Bottom of the lowest band, from local energies, in a body-centred orthorhombic lattice with space group Ima2

A particle in the infinite continuum has H = −∇² + V, where

V = 0.8 C₁ + 0.5 C₂ + 0.6 C₃
C₁ = cos y cos z
C₂ = sin 2z
C₃ = sin x sin y

The coordinates are the phases bᵢ·r of the conventional cell's reciprocal basis, so ∇² = ∂x² + 1.5∂y² + 0.5∂z², with energies in units of ħ²b₁²/2m. Reciprocal vectors G = (h, j, l) have integer entries with h + j + l even, and |G|² = h² + 1.5j² + 0.5l². Bound the least energy E₀, which is measured from V's mean.

Bounds are rounded outwards (lower ones down, upper ones up). Percentages come from the printed numbers.

Term by term V ≥ −(0.8×1 + 0.5×1 + 0.6×1) = −1.9, and subdividing the cell proves V ≥ v = −1.36. To improve on E₀ ≥ −1.36, write H = (∇ + ∇S)†·(∇ + ∇S) + ε, with S real and periodic. Here ε = V + ∇²S − |∇S|² is the local energy of exp(−S). The first term is nonnegative and annihilates exp(−S), so min ε ≤ E₀ ≤ max ε (Barta).

Build S from C₁, C₂ and C₃. Each symmetrized wave C below has −∇²C = tC, so its coefficient in ∇Cᵢ·∇Cⱼ is that in CᵢCⱼ times (tᵢ + tⱼ − t)/2.

wave | t | size at most
C₁ | 2 | 1
C₂ | 2 | 1
C₃ | 2.5 | 1
C₄ = cos y sin z | 2 | 1
C₅ = cos 2z | 2 | 1
C₆ = cos 2x | 4 | 1
C₇ = sin x sin y sin 2z | 4.5 | 1
C₈ = cos 2y | 6 | 1
C₉ = cos y sin 3z | 6 | 1
C₁₀ = sin x sin 2y cos z | 7.5 | 1
C₁₁ = cos 2y cos 2z | 8 | 1
C₁₂ = cos 4z | 8 | 1
C₁₃ = cos 2x cos 2y | 10 | 1

C₁² = 1/4 + (1/4) C₅ + (1/4) C₈ + (1/4) C₁₁, so |∇C₁|² = 1/2 + (1/4) C₅ − (1/4) C₈ − (1/2) C₁₁
C₁C₂ = (1/2) C₄ + (1/2) C₉, so ∇C₁·∇C₂ = (1/2) C₄ − (1/2) C₉
C₁C₃ = (1/2) C₁₀, so ∇C₁·∇C₃ = −(3/4) C₁₀
C₂² = 1/2 − (1/2) C₁₂, so |∇C₂|² = 1 + C₁₂
C₂C₃ = C₇, so ∇C₂·∇C₃ = 0
C₃² = 1/4 − (1/4) C₆ − (1/4) C₈ + (1/4) C₁₃, so |∇C₃|² = 5/8 − (1/8) C₆ + (1/8) C₈ − (5/8) C₁₃

For S = s₁C₁ + s₂C₂ + s₃C₃, ε has mean −0.5 s₁² − s₂² − 0.625 s₃², and its terms include C₁ times 0.8 − 2 s₁, C₂ times 0.5 − 2 s₂ and C₃ times 0.6 − 2.5 s₃.

The coefficients 0.4, 0.25 and 0.24 would make ∇²S cancel V. Tuned for a term-by-term estimate, S = 0.38 C₁ + 0.25 C₂ + 0.24 C₃ gives
ε = −0.1707 + 0.04 C₁ − 0.095 C₄ − 0.0361 C₅ + 0.0072 C₆ + 0.0289 C₈ + 0.095 C₉ + 0.1368 C₁₀ + 0.0722 C₁₁ − 0.0625 C₁₂ + 0.036 C₁₃.
The waves add up to at most 0.6097 in size, so E₀ ≥ −0.781.

Tuned for the true minimum, S = 0.3 C₁ + 0.2 C₂ + 0.19 C₃ gives
ε = −0.1075625 + 0.2 C₁ + 0.1 C₂ + 0.125 C₃ − 0.06 C₄ − 0.0225 C₅ + 0.0045125 C₆ + 0.0179875 C₈ + 0.06 C₉ + 0.0855 C₁₀ + 0.045 C₁₁ − 0.04 C₁₂ + 0.0225625 C₁₃.
At (π/2, 3π/2, 0), ε ≈ −0.340, and subdivision proves −0.369 ≤ ε ≤ 0.31 everywhere.

Since min ε is concave in S, it can be maximized numerically, and then proved by subdivision. The listed waves join S in order of their terms' sizes in the last ε above. The shortfall is measured from the upper end of −0.1749 ≤ E₀ ≤ −0.1748, which Ritz's method and a Schur complement give in 620 fully symmetric functions (the ground state is positive, so it has that symmetry).

waves in S | rounded coefficients of C₁, C₂, C₃ | E₀ ≥ | relative shortfall | time
C₁, C₂ and C₃ | 0.29, 0.21, 0.19 | −0.369 | 111% | 66 ms
+ C₄, C₁₀ | 0.31, 0.20, 0.22 | −0.328 | 88% | 0.1 s
+ C₉, C₁₁, C₁₂ | 0.37, 0.24, 0.23 | −0.245 | 40% | 0.1 s
+ C₅, C₆, C₇, C₈, C₁₃ | 0.37, 0.24, 0.23 | −0.209 | 20% | 0.8 s
+ 13 more from the previous row's ε | 0.38, 0.24, 0.23 | −0.190 | 8.7% | 0.9 s

The dual of the first row minimizes the energy over densities subject only to the uncertainty relation ⟨−∇²⟩ ≥ ⟨C₁⟩²/⟨1/2 + (1/4) C₅ − (1/4) C₈ − (1/2) C₁₁⟩ and those for other mixtures of C₁, C₂ and C₃. These means are uncertified:

mean of | relaxed density | ground state
C₁ | −0.28 | −0.19
C₂ | −0.53 | −0.24
C₃ | −0.20 | −0.11
−∇² | 0.24 | 0.17

Second-order perturbation theory gives −0.8²×(1/4)/2 − 0.5²×(1/2)/2 − 0.6²×(1/4)/2.5 ≈ −0.1785, which is provably too low, by about 2.1% of |E₀|.